Is Seidl's plan optimal for four electrons with a softened Coulomb repulsion?

On a continuous line, the unit cells from x = 0 to 10 have constant densities ρ = A 0.3, B 0.5, C 0.6, D 0.4, E 0.2, F 0.2, G 0.3, H 0.5, J 0.6, K 0.4. Pairs at distance d repel with w = 1/√(d² + 4). V is the least mean repulsion of any plan, a joint distribution of the 4 positions with density ρ.

Bounds on V are rounded outwards (lower ones down, upper ones up), and percentages come from the printed numbers. Numbers after “at least” are rounded down, and those after “within” up, as is the constant κ.

With ∫xρ = 20.4 and ∫x²ρ ≈ 140.53, the mean d² of a pair is at most (2/3)(140.53 − 416.16/4) ≈ 24.3, which would need a fixed centre of mass. As w is falling and convex in d², V ≥ 1.127.

The running totals of ρ are 0.3, 0.8, 1.4, 1.8, 2, 2.2, 2.5, 3, 3.6, 4. Seidl's plan puts particles where they reach t, t + 1, t + 2 and t + 3, for t uniform in (0, 1), moving linearly through
t | positions | repulsion, at the unrounded positions
0 | 0, 2.33, 5, 8 | 1.376
0.2 | 0.67, 2.67, 6, 8.33 | 1.404
0.3 | 1, 2.83, 6.33, 8.5 | 1.427
0.4 | 1.2, 3, 6.67, 8.67 | 1.432
0.5 | 1.4, 3.25, 7, 8.83 | 1.438
0.6 | 1.6, 3.5, 7.2, 9 | 1.441
0.8 | 2, 4, 7.6, 9.5 | 1.427
1 | 2.33, 5, 8, 10 | 1.409
Integrating over t gives V ≤ 1.41956936. The plan would be optimal if w were convex in d, but w is concave below d ≈ 1.41. The tangent at d = 2.55 stays under w down to 0, and using it on that stretch makes w convex and gives V ≥ 1.41203127. The two differ because neighbours come within 1.80.

A plan on cell centres becomes a continuous one, with the same distances, when all particles slide together across their cells. This one gives V ≤ 1.434:
probability | cells | d | repulsion, rounded
0.2 | ACFJ | 2, 5, 8, 3, 6, 3 | 0.354 + 0.186 + 0.121 + 0.277 + 0.158 + 0.277 = 1.373
0.1 | ACGJ | 2, 6, 8, 4, 6, 2 | 0.354 + 0.158 + 0.121 + 0.224 + 0.158 + 0.354 = 1.369
0.1 | BDGJ | 2, 5, 7, 3, 5, 2 | 0.354 + 0.186 + 0.137 + 0.277 + 0.186 + 0.354 = 1.494
0.1 | BDHJ | 2, 6, 7, 4, 5, 1 | 0.354 + 0.158 + 0.137 + 0.224 + 0.186 + 0.447 = 1.506
0.2 | BDHK | 2, 6, 8, 4, 6, 2 | 0.354 + 0.158 + 0.121 + 0.224 + 0.158 + 0.354 = 1.369
0.1 | BEHK | 3, 6, 8, 3, 5, 2 | 0.277 + 0.158 + 0.121 + 0.277 + 0.186 + 0.354 = 1.373
0.1 | CCGJ | 0, 4, 6, 4, 6, 2 | 0.500 + 0.224 + 0.158 + 0.224 + 0.158 + 0.354 = 1.618
0.1 | CEHK | 2, 5, 7, 3, 5, 2 | 0.354 + 0.186 + 0.137 + 0.277 + 0.186 + 0.354 = 1.494

For a lower bound, take any plan and round each coordinate up or down at random, independently and without bias, to a mesh of spacing h. That adds a variance of h²/6 on average, so if w″ ≤ κ the repulsion rises by at most κh²/6 for each pair, or κh² in all. Here w″ peaks at d² = 6, and κ = 0.0253 suffices. Whatever the plan, each cell's weight goes equally to its ends, giving node occupations m. So for any potential u on the nodes, the rounded plan costs at least the mesh bound, Σmu + min(repulsion − Σu), minimized over all their configurations. For h = 1, with an optimal u rounded:
x = 0, 1, 2, 3, 4, 5, 6, 7, 8, 9, 10: m = 0.15, 0.4, 0.55, 0.5, 0.3, 0.2, 0.25, 0.4, 0.55, 0.5, 0.2; u = 0, 0.12, 0.257, 0.285, 0.272, 0.278, 0.25, 0.245, 0.249, 0.129, 0
Rounded down, Σmu is 0.831 and the minimum is 0.5889, with particles at 0, 3, 5 and 8.

Finer meshes, with upper bounds from sliding plans across cells of side h (the best of which stands for V in gap/V), give
h | nodes | mesh bound | κh², rounded up | V ≥ | V ≤ | gap/V | time
1 | 11 | 1.419 | 0.026 | 1.393 | 1.434 | 2.9% | 0.02 s
1/2 | 21 | 1.4194 | 0.0064 | 1.4130 | 1.4234 | 0.73% | 0.03 s
1/4 | 41 | 1.41950 | 0.00159 | 1.41791 | 1.42037 | 0.17% | 0.2 s
1/8 | 81 | 1.41939 | 0.00040 | 1.41899 | 1.41967 | 0.048% | 2 s
1/16 | 161 | 1.419406 | 0.000099 | 1.419307 | 1.419487 | 0.013% | 22 s

In the finest mesh plan, particles can coincide, and the centre of mass has variance 0.45, against 0.47 in Seidl's. A particle's mean distance to its nearest neighbour, by its cell, is (uncertified)
cell | A | B | C | D | E | F | G | H | J | K
Seidl's plan | 2.08 | 1.88 | 2.12 | 1.90 | 2.33 | 2.63 | 2.08 | 1.88 | 2.23 | 1.90
mesh plan | 2.12 | 1.94 | 2.00 | 1.95 | 2.38 | 2.64 | 2.12 | 1.84 | 2.20 | 1.95

The best of these bounds are 1.419307 ≤ V ≤ 1.419487, so Seidl's plan is too high by at least 0.0058%. Changing the range in w = 1/√(d² + s), and taking the better of the mesh h = 1/8 and the bounds from Seidl's plan:
s | V ≥ | V ≤ | Seidl's plan | which is
0.25 | 1.7380 | 1.7381 | 1.7381 | optimal, as the tangent at d = 0.64 leaves w unchanged at all its distances
1 | 1.6497 | 1.6498 | 1.6498 | optimal, as the tangent at d = 1.28 leaves w unchanged at all its distances
9 | 1.20804 | 1.20830 | 1.21099 | too high by at least 0.22%
36 | 0.80364 | 0.80371 | 0.80890 | too high by at least 0.64%